A one-dimensional cluster ABCD with contact forces

The real line holds one particle A of mass 1, one particle B of mass 4, one particle C of mass 2 and one particle D of mass 2. H = Σpᵢ²/2mᵢ + Σgᵢⱼδ(xᵢ − xⱼ) over six pairs (ħ = 1), where g(AB) = −1, g(AC) = −1, g(AD) = −1, g(BC) = 1, g(BD) = −1 and g(CD) = −1. Is ABCD stable, and where is the bottom E of its spectrum?

Decimal bounds, including those on the margin of stability, are rounded outwards (lower ones down, upper ones up). Percentages come from the printed bounds.

A pair of reduced mass μ has the cusp exp(−κ|x|), with κ = −μg: κ(AB) = 1 × 4/5 = 4/5, κ(AC) = 1 × 2/3 = 2/3, κ(AD) = 1 × 2/3 = 2/3, κ(BC) = −1 × 4/3 = −4/3, κ(BD) = 1 × 4/3 = 4/3 and κ(CD) = 1 × 1 = 1. So AB is bound at −½ × 4/5 × 1 = −2/5, AC is bound at −½ × 2/3 × 1 = −1/3, AD is bound at −½ × 2/3 × 1 = −1/3, BD is bound at −½ × 4/3 × 1 = −2/3 and CD is bound at −½ × 1 × 1 = −1/2.

Hall–Post: the internal kinetic energy is the sum of the pairs' relative ones with weights (mᵢ + mⱼ)/9, and each weight divides that pair's energy. Dropping the BC repulsion leaves E ≥ −(2/5)/(5/9) − (1/3)/(1/3) − (1/3)/(1/3) − (2/3)/(2/3) − (1/2)/(4/9) = −969/200 = −4.8450.

Barta: E is at least the least Hψ/ψ of any positive ψ. The product ψ of the six cusps cancels every δ, and decays in each gap at the rate a = Σκ of the pairs spanning it. With vᵢ = −∂ᵢ ln ψ/mᵢ, the twelve orderings up to reflection have
ordering | a | v | Hψ/ψ = −Σ½mv² | probability
ABCD | 32/15, 4/3, 3 | −32/15, 1/5, −5/6, 3/2 | −53/10 | 0.0117
ABDC | 32/15, 4/3, 1/3 | −32/15, 1/5, 1/2, 1/6 | −79/30 | 0.1050
ACBD | 32/15, 17/15, 3 | −32/15, 1/2, −7/15, 3/2 | −469/90 | 0.0137
ACDB | 32/15, 17/15, 4/5 | −32/15, 1/2, 1/6, 1/5 | −79/30 | 0.0515
ADBC | 32/15, 19/5, 1/3 | −32/15, −5/6, 13/15, 1/6 | −9/2 | 0.0369
ADCB | 32/15, 19/5, 4/5 | −32/15, −5/6, 3/2, 1/5 | −53/10 | 0.0154
BACD | 4/5, 4/3, 3 | −1/5, −8/15, −5/6, 3/2 | −19/6 | 0.0311
BADC | 4/5, 4/3, 1/3 | −1/5, −8/15, 1/2, 1/6 | −1/2 | 0.2801
BCAD | 4/5, 19/5, 3 | −1/5, −3/2, 4/5, 3/2 | −49/10 | 0.0109
BDAC | 4/5, 17/15, 1/3 | −1/5, −1/6, 4/5, 1/6 | −41/90 | 0.3296
CABD | 1/3, 17/15, 3 | −1/6, −4/5, −7/15, 3/2 | −91/30 | 0.0879
CBAD | 1/3, 19/5, 3 | −1/6, −13/15, 4/5, 3/2 | −41/10 | 0.0262
The least value, in ABCD and ADCB, proves E ≥ −53/10 = −5.3000. The probabilities go as 1/Πa, and averaging with their unrounded values gives E ≤ −1.6092.

The v need not be a gradient. Squaring ∂ᵢ + mᵢvᵢ proves E ≥ −max Σ½mv² whenever the separation speeds of two neighbours, before and after their exchange, add up to at least −2g: 2 for AB, 2 for AC, 2 for AD, −2 for BC, 2 for BD and 2 for CD. The optimum rounds to this, with v reversed and negated in mirror images.
ordering | v | Σ½mv²
ABCD | −1.54, 0.28, −0.76, 0.96 | 2.8418
ABDC | −1.92, −0.2, 0.53, 0.81 | 2.8602
ACBD | −1.45, 0.53, −0.43, 1.07 | 2.84685
ACDB | −2.01, −0.29, 0.1, 0.6 | 2.83415
ADBC | −1.74, −0.56, 0.71, 0 | 2.8356
ADCB | −1.58, −0.41, 1.2, 0 | 2.8563
BACD | −0.62, −0.44, 0.03, 1.42 | 2.8829
BADC | −0.74, −0.46, 0.54, 1.15 | 2.8151
BCAD | 0, −1.25, 0.28, 1.11 | 2.8338
BDAC | −0.75, −0.12, 0.88, 1.16 | 2.8722
CABD | −0.85, −0.83, −0.04, 1.33 | 2.83905
CBAD | 0, −0.75, 0.46, 1.28 | 2.8692
In ABDC, for instance, AB has 1.72 + 0.28 = 2 with BADC, BD has 0.73 + 1.27 = 2 with ADBC and DC has 0.28 + 1.72 = 2 with ABCD. Hence E ≥ −2.8829.

For an upper bound, let the rate in a gap depend freely on the two groups that it separates: a = 1.9 for A–BCD, 1.8 for B–ACD, 1.3 for C–ABD, 2.7 for D–ABC, 2.2 for AB–CD, 2 for AC–BD and 3.5 for AD–BC.
ordering | probability | v | Σ½mv² | contacts Σga
ABCD | 0.0591 | −1.9, −0.075, −0.25, 1.35 | 3.701 | −1.9 + 2.2 − 2.7 = −2.4
ABDC | 0.1227 | −1.9, −0.075, 0.45, 0.65 | 2.441 | −1.9 − 2.2 − 1.3 = −5.4
ACBD | 0.0650 | −1.9, −0.05, −0.175, 1.35 | 3.691 | −1.9 + 2 − 2.7 = −2.6
ACDB | 0.0975 | −1.9, −0.05, 0.1, 0.45 | 2.223 | −1.9 − 2 − 1.8 = −5.7
ADBC | 0.0771 | −1.9, −0.8, 0.55, 0.65 | 3.473 | −1.9 − 3.5 + 1.3 = −4.1
ADCB | 0.0557 | −1.9, −0.8, 0.85, 0.45 | 3.573 | −1.9 − 3.5 + 1.8 = −3.6
BACD | 0.0624 | −0.45, −0.4, −0.25, 1.35 | 2.370 | −1.8 − 2.2 − 2.7 = −6.7
BADC | 0.1295 | −0.45, −0.4, 0.45, 0.65 | 1.110 | −1.8 − 2.2 − 1.3 = −5.3
BCAD | 0.0392 | −0.45, −0.85, 0.8, 1.35 | 3.270 | 1.8 − 3.5 − 2.7 = −4.4
BDAC | 0.1425 | −0.45, −0.1, 0.7, 0.65 | 1.083 | −1.8 − 2 − 1.3 = −5.1
CABD | 0.0950 | −0.65, −0.7, −0.175, 1.35 | 2.551 | −1.3 − 2 − 2.7 = −6
CBAD | 0.0543 | −0.65, −0.55, 0.8, 1.35 | 3.170 | 1.3 − 3.5 − 2.7 = −4.9
The unrounded entries give E ≤ −2.4552, and sums of 3, 8 and 24 such functions give −2.5298, −2.5546 and −2.5619 (1.2 s).

Against E ≤ −2.5619, relative gaps are 89% for Hall–Post, 107% for Barta and 11% for the unrounded v, whose bound is −2.8483 (30 ms). Dropping the BC repulsion lowers that to −3.364. Uncertified, the optimum's multipliers (and the trial state) give probability 0.108 (0.127) to ABDC, 0.075 (0.116) to BDAC and 0.070 (0.107) to BADC, the trial state's three likeliest orderings, while ⟨δ⟩ is 1.12 (1.11) for AB, 0.96 (0.90) for AC, 1.13 (1.11) for AD, 0.08 (0.50) for BC, 1.44 (1.46) for BD and 1.13 (1.07) for CD.

The same bound on the fragments gives thresholds of at least −1.8518 for C + ABD, at least −1.5496 for B + ACD, at least −1.0943 for A + BCD, −1 for AC + BD, −9/10 for AB + CD, at least −0.7840 for D + ABC and −1/3 for AD + BC. So ABCD is stable, by at least 0.7101, or about 28% of |E|.